A Delsarte–Yudin test of the axes through an eigenspace embedding of the Conway–Smith graph as a ground state of 1/(r² + 1)² on ℝP¹¹

N = 63 undirected axes in ℝ¹² act as classical particles. Two at an angle θ have the distance r = sin θ. The energy E sums 1/(r² + 1)² over all 1953 pairs, and E₀ is its minimum. The candidate is the axes through the vertices of the Conway–Smith graph, which is distance-regular with intersection array {10, 6, 4, 1; 1, 2, 6, 10}, projected on the eigenspace 5 of its adjacency matrix and normalized.

Bounds are rounded outwards (lower ones down, upper ones up). Unlike other decimals, differences from a bound (also as percentages) use its printed value.

A vertex has 10, 30, 20, 2 others at graph distances 1, 2, 3, 4. The eigenvalue equation for the inner products t_i at distance i reads 10t₁ = 5, 1 + 3t₁ + 6t₂ = 5t₁, 2t₁ + 4t₂ + 4t₃ = 5t₂, 6t₂ + 3t₃ + t₄ = 5t₃, so they are 1/2, 0, −1/4, −1/2. Their squares sum to 21/4 over all vertices, which confirms the dimension 63/(21/4) = 12. For axes these inner products are squared.

With t = cos²θ, a pair has f(t) = 1/(2 − t)². The zonal polynomials of ℝP¹¹ are P₁ = (12t − 1)/11, P₂ = (224t² − 84t + 3)/143, P₃ = (384t³ − 288t² + 48t − 1)/143, P₄ = (12672t⁴ − 14784t³ + 5040t² − 504t + 7)/2431, … Decimals are calculated from unrounded values, and then rounded.
t | partners n | f | P₁ | P₂ | P₃ | P₄
0 | 30 | 1/4 | −1/11 | 3/143 | −1/143 | 7/2431
1/16 | 20 | 256/961 | −1/44 | −1/104 | 31/4576 | −383/113152
1/4 | 12 | 16/49 | 2/11 | −4/143 | −1/143 | 29/4862
So E/N = ½ Σ n f = 1577119/188356. The candidate's structure factors S_k = 1 + Σ n P_k are S₁ = 0, S₂ = 315/286, S₃ = 963/1144, S₄ = 339255/311168, so it's a 1-design. Any configuration's S_k are sums of squares, and for h = Σ c_k P_k,
2E/N = 63c₀ − h(1) + Σ n (f − h) + Σ_(k≥1) c_k S_k.
A bound needs h ≤ f and c₁, c₂, … ≥ 0.

Interpolating f at its own 0, 1/16, 1/16, 1/4, 1/4 gives Newton coefficients 1/4, 252/961, 6080/29791, 0.1601141, 0.1163464, and h = 0.2750945 + 0.3182933 P₁ + 0.2113442 P₂ + 0.0939263 P₃ + 0.02231993 P₄. It proves E₀/N ≥ 8.2049, and misses the candidate by (c₂S₂ + c₃S₃ + c₄S₄)/2 ≈ 0.168.

With S₁ = 0 the 62 partners have the mean t = 17/248, so Jensen's inequality suggests a tangent nearby. At t = 1/15, f = 225/841 and f′ = 6750/24389, so the tangent is h = 13275/48778 + (12375/48778) P₁. The slack f − h = (225/24389)(t − 1/15)²(89 − 30t)/(2 − t)² is nonnegative on [0, 1). Hence E₀/N ≥ (63c₀ − h(1))/2 = (63 × 13275/48778 − 12825/24389)/2, and
8.3098 ≤ E₀/N ≤ 8.3731.

These bounds differ by 0.0633, which is 41% of the 0.155 saved over random positions. Of the slack, 21.6% comes from t = 0, 0.1% from t = 1/16 and 78.3% from t = 1/4. The candidate is not a ground state: numerical descent reaches a verified E/N ≤ 8.3141, which is below the candidate's E/N by 0.0590, or 93% of the gap. So 8.3098 ≤ E₀/N ≤ 8.3141.